Density-matrix conditions for an acyclic C₁₂H₁₄ dianion in the Hubbard model

The neutral parent is C₁₂H₁₄, with the SMILES [CH2]C=C(C=C)C=CC(=C)C([CH2])=C. Its 12 carbons, numbered in that order, have one π orbital each, and the 11 bonds are 1–2–3–4–5, 6–7–8–9, 10–11, 3–6, 8–10 and 10–12. The Hamiltonian is H = −t Σ hᵢⱼ + U Σ nᵢ↑nᵢ↓, where hᵢⱼ = Σσ (c†ᵢσ cⱼσ + h.c.) hops along a bond. Here t = 1 and U = 3, so energies are in units of t.

We bound E₀, the lowest energy of this finite lattice model with 14 π electrons and any spin, by minimizing ⟨H⟩ under conditions that every two-electron density matrix obeys. The dual solutions are verified in interval arithmetic.

Bounds are rounded outwards (lower ones down, upper ones up). Gaps, gains and their percentages come from the printed numbers.

The Hückel levels are ±2.136, ±1.902, ±1.176, ±1, ±0.662 and 0 (twice), so 14 free electrons close a shell below a gap of 0.662. The best determinant found, which breaks spin symmetry with |n↑ − n↓| up to 0.70, gives E₀ ≤ −1.786 and a Lanczos vector of spin 0 over 627,264 determinants gives E₀ ≤ −3.164, a correlation energy of 1.378.

Averaged over spin rotations and the four permutations of the atoms that preserve H, the one- and two-electron density matrices have 2415 distinct entries, which fix ⟨H⟩ and are tied by ⟨Σnᵢ⟩ = 14 and ⟨c†c(Σnᵢ − 14)⟩ = 0. Condition D asks for ⟨A†A⟩ ≥ 0 for every combination A of products cc, which gives blocks of 78 singlet and 66 triplet pairs. Alone, it lets all 91 electron pairs take the ground state of two electrons with the one-body terms divided by 13. That energy is at least −0.3114 for a singlet and −0.3107 for a triplet, so E₀ ≥ 91×(−0.3114) = −28.3374. This puts 9.75 electrons in one orbital.

Q does the same for c†c†, and G for c†c less a constant, with 144 charge and 144 spin operators. T1 and T2 ask for ⟨A†A + AA†⟩ ≥ 0 with A made of ccc or of c†cc, in which three-electron terms cancel. Here their terms lie on at most two atoms or on one of the 13 connected triples. Symmetry splits the blocks further.

conditions | largest block | seconds | E₀ ≥ | gap/correlation energy
DQ | 49 | 6.0 | −5.457 | 166%
DG | 86 | 17 | −4.161 | 72%
DQG | 86 | 19 | −3.509 | 25%
DQG + T1 | 95 | 21 | −3.414 | 18%
DQG + T2 terms within a bond | 86 | 18 | −3.508 | 25%
DQG + T2 terms on any two atoms | 240 | 26 | −3.396 | 17%
DQG + T1 + T2 | 294 | 41 | −3.292 | 9.3%

The optima found violate the missing conditions by these lowest eigenvalues, for A with a unit vector of coefficients over distinct products of spin orbitals.

optimum | Q (singlet, triplet) | G (charge, spin) | T1 (spin ½, 3/2) | T2 (spin ½, 3/2)
D | −5.9, −5.9 | −37, −59 | −5.0, −2.6 | −27, −24
DQ | imposed | −0.37, −0.45 | −0.092, −0.039 | −0.47, −0.44
DG | −0.20, −0.042 | imposed | −0.11, −0.0059 | −0.14, −0.033
DQG | imposed | imposed | −0.027, −0.0028 | −0.029, −0.013
DQG + T1 | imposed | imposed | imposed | −0.020, −0.013

A most violated T2 operator at the DQG optimum has 7%, 79% and 14% of its weight on one, two and three atoms. Of the 0.217 that T1 and T2 gain together, T1 alone brings 44% and T2 within bonds 0.5%. Taking one block out of DQG lowers its unrounded bound by 0.468 for Q's singlets, 0.324 for G's spin block, 0.128 for D's singlets, 0.065 for G's charge block and 0.023 for Q's triplets, and by under 0.001 for D's triplets. Some of the uncertified optimal moments compare with the symmetry-averaged trial state's as follows.

moment | DQ | DQG | all five | trial state
⟨n₁⟩ | 1.134 | 1.132 | 1.124 | 1.114
⟨n₂⟩ | 1.101 | 1.107 | 1.093 | 1.081
⟨n₃⟩ | 1.169 | 1.193 | 1.204 | 1.214
⟨n₆⟩ | 1.129 | 1.156 | 1.131 | 1.106
⟨n₇⟩ | 1.160 | 1.180 | 1.173 | 1.163
⟨n₁↑n₁↓⟩ | 0.160 | 0.186 | 0.189 | 0.185
⟨n₂↑n₂↓⟩ | 0.143 | 0.199 | 0.198 | 0.192
⟨n₃↑n₃↓⟩ | 0.188 | 0.269 | 0.293 | 0.307
⟨n₆↑n₆↓⟩ | 0.159 | 0.225 | 0.222 | 0.217
⟨n₇↑n₇↓⟩ | 0.181 | 0.244 | 0.252 | 0.249
⟨h₁₂⟩ | 1.516 | 1.354 | 1.399 | 1.439
⟨h₂₃⟩ | 0.888 | 0.925 | 0.909 | 0.876
⟨h₃₆⟩ | 0.981 | 0.952 | 0.998 | 1.022
⟨h₆₇⟩ | 1.260 | 1.159 | 1.226 | 1.278
⟨h₇₈⟩ | 0.901 | 0.945 | 0.919 | 0.858
⟨S₁·S₂⟩ | −0.879 | −0.403 | −0.414 | −0.435
⟨S₂·S₃⟩ | −0.310 | −0.158 | −0.136 | −0.117
⟨S₃·S₆⟩ | −0.389 | −0.163 | −0.166 | −0.162
⟨S₆·S₇⟩ | −0.637 | −0.264 | −0.283 | −0.301
natural occupation 6 | 1.914 | 1.749 | 1.782 | 1.842
natural occupation 7 | 1.814 | 1.601 | 1.682 | 1.810
natural occupation 8 | 0.334 | 0.610 | 0.470 | 0.257
natural occupation 9 | 0.086 | 0.222 | 0.200 | 0.187

As U varies, the first three rungs give these lower bounds.

U | best determinant | trial spin | E₀ ≤ | DQ | DG | DQG | last gap/correlation energy
−4 | −32.822 | 0 | −34.228 | −189.004 | −34.741 | −34.566 | 24%
1 | −9.590 | 0 | −9.811 | −10.456 | −9.902 | −9.842 | 14%
2 | −5.464 | 0 | −6.306 | −7.831 | −6.762 | −6.445 | 17%
4 | 1.312 | 0 | −0.306 | −3.220 | −1.921 | −0.878 | 35%
8 | 11.240 | 0 | 9.531 | 5.228 | 5.185 | 8.323 | 71%
16 | 27.870 | 1 | 26.686 | 21.508 | 16.338 | 25.001 | 142%